Lower bounds from smaller clusters, for K⁺ K⁺ p̄ μ⁻

Four point charges move in continuous three-dimensional space, with H = Σ pᵢ²/2mᵢ + Σᵢ<ⱼ qᵢqⱼ/rᵢⱼ and ħ = 1. Particles 1 to 4 are p̄, K⁺, K⁺, μ⁻, with charges −1, +1, +1, −1 and masses 8.88, 4.672, 4.672, 1 in muon masses, so that energies are in muonic hartree. Only Coulomb forces act, and nothing decays. E is the bottom of the spectrum, at zero total momentum, with identical particles symmetric in space. Labels such as 12 name groups of particles. Bound E by splitting H.

Bounds are rounded outwards (lower ones down, upper ones up). Gaps, and percentages of them, come from the printed numbers.

If H is split into pieces, E is at least the sum of their ground energies. An attraction −g/r with kinetic energy νk²/2, where the momentum k is conjugate to the separation, has the ground energy −g²/(2ν). An isolated pair has ν = 1/mᵢ + 1/mⱼ:
attracting pairs | g | ν | energy alone
12, 13 | 1 | 1/8.88 + 1/4.672 | −1.531
24, 34 | 1 | 1/4.672 + 1 | −0.4118

Drop the repulsions (14, 23) and divide each particle's kinetic energy equally among its attractions. Rounded down, the pairs get ν₁₂ = ν₁₃ = 0.1633; ν₂₄ = ν₃₄ = 0.6070, so E ≥ −½[2 × 1/0.1633 + 2 × 1/0.6070] ≥ −7.7712. Better, particle 1 gives 0.5 to 12 and 0.5 to 13; 2 gives all to 12; 3 gives all to 13; 4 gives 0.5 to 24 and 0.5 to 34. Then ν₁₂ = ν₁₃ = 0.2703; ν₂₄ = ν₃₄ = 0.5, and E ≥ −½[2 × 1/0.2703 + 2 × 1/0.5] ≥ −5.6996.

At zero total momentum p₁ can be eliminated, and any combination Σcₙpₙ with cⱼ − cᵢ = 1 (and c₁ = 0) is conjugate to the separation of i and j. A semidefinite program picks
k₁₂ = p₂ + 0.199p₃ + 0.427p₄, ν₁₂ = 0.302
k₁₃ = 0.199p₂ + p₃ + 0.427p₄, ν₁₃ = 0.302
k₂₄ = −0.124p₂ + 0.049p₃ + 0.876p₄, ν₂₄ = 0.652
k₃₄ = 0.049p₂ − 0.124p₃ + 0.876p₄, ν₃₄ = 0.652
To three decimals, Σνk² is 0.326p₂² + 0.326p₃² + 1.111p₄² + 0.225p₂·p₃ + 0.224p₂·p₄ + 0.224p₃·p₄, and twice the kinetic energy is 0.327p₂² + 0.327p₃² + 1.113p₄² + 0.225p₂·p₃ + 0.225p₂·p₄ + 0.225p₃·p₄. Unrounded, the latter minus the former is positive semidefinite. So E ≥ −½[2 × 1/0.302 + 2 × 1/0.652] ≥ −4.8451.

A triple can also keep part of a repulsion. Each takes a positive part of the kinetic form, which fixes its three ν (rounded here, with their shares of the isolated values; the rest of each is spent in triples that lack that pair). Its energy is at least inf (hφ)/φ for its Hamiltonian h and any φ > 0 (Barta). Here log φ is a polynomial of 255 terms in compactified distances, and Bernstein expansions verify the infimum. With optimized shares:
123: potential −0.72/r₁₂ − 0.72/r₁₃ + 0.79/r₂₃, with ν₁₂ = 0.2180 (67%), ν₁₃ = 0.2180 (67%), ν₂₃ = 0.1672 (39%). Its pair 12 alone would have −1.189, and the triple is above −1.20002.
124 (and likewise 134): potential −0.28/r₁₂ − 0.6/r₂₄ + 0.5/r₁₄, with ν₁₂ = 0.1070 (33%), ν₂₄ = 0.4460 (37%), ν₁₄ = 0.1616 (15%). Its pair 24 alone would have −0.4036, and the triple is above −0.40640.
234: potential −0.4/r₂₄ − 0.4/r₃₄ + 0.21/r₂₃, with ν₂₄ = 0.5941 (49%), ν₃₄ = 0.5941 (49%), ν₂₃ < 0.0001. Its pair 24 alone would have −0.1347, and the triple is above −0.24953.
So E ≥ −1.20002 − 2 × 0.40640 − 0.24953 ≥ −2.2624.

Alternatively, keep all six forces. At each distance R of its nuclei, a hydrogen molecule's electrons lie above the clamped curve W(R), which includes 1/R and is bounded below separately. Let −ε(s) be the resulting lower bound on the nuclear motion sk²/2 + W, so that ε(0) = 1.1746. Reversing all charges, let 2 and 3 play the molecule's electrons, with an inverse mass of at least a = 0.214, and keep only the relative motion of 1 and 4, whose inverse masses, rounded down, add up to ν = 1.1126. Scaling gives s = ν/a ≥ 5.1, and E ≥ −ε/a = −1.0118/0.214 ≥ −4.7281. Better, give a share θ of the whole potential to this molecule, with a = 0.2117, and the rest to a second, of opposite charges, in which 1 and 4 play the electrons, with inverse mass b = 0.1126. What is left lets the nuclei vibrate with s = (1.1126 − 2b)/a ≥ 4.1 and (0.428 − 2a)/b ≥ 0.04. So E ≥ −1.0118θ²/a − 1.1181(1 − θ)²/b, whose maximum, near θ = 0.675, is at least −3.2265. The value ε = 1.0118 isn't set by the well, but is all that is proved about W beyond R = 170.

From above, 200 correlated Gaussians give E ≤ −2.0166, in ball arithmetic. Relative to that energy:
pieces | E ≥ | gap | seconds
pairs, equal shares | −7.7712 | 285% | –
pairs, tuned shares | −5.6996 | 183% | –
pairs, mixed momenta | −4.8451 | 140% | 0.04
triples | −2.2624 | 12% | 75
one hydrogen molecule | −4.7281 | 134% | –
two hydrogen molecules | −3.2265 | 60% | –
Thus −2.2624 ≤ E ≤ −2.0166, from the row for triples. Triples close 91% of the gap that pairs leave.

The rest is uncertified. The triples' own trial energies add up to −2.2406, so up to about 8.9% of their gap comes from bounding them, and the rest from the splitting. With the repulsions dropped, the best triples would give about −4.75. In the Gaussian state the repulsion is 0.643 (14) and 0.975 (23), or 57% of the pairs' gap of 2.8285. Each triple's mean in that state exceeds its bound. The last column is the loss, relative to |E|, of the best splitting without that triple and its copies.
triple | mean | excess, over all copies | loss without it
123 | −1.16382 | 0.03620 | 52%
124 (×2) | −0.33839 | 0.13602 | 37%
234 | −0.17602 | 0.07351 | 8.8%

The relaxations' optimal ⟨1/r⟩, beside the Gaussian state's:
pairs | coupling | pairs' optimum | triples' optimum | Gaussians
12, 13 | −1 | 3.31 | 2.0 | 2.10
14 | +1 | dropped | 0.41 | 0.643
23 | +1 | dropped | 0.60 | 0.975
24, 34 | −1 | 1.53 | 0.77 | 0.731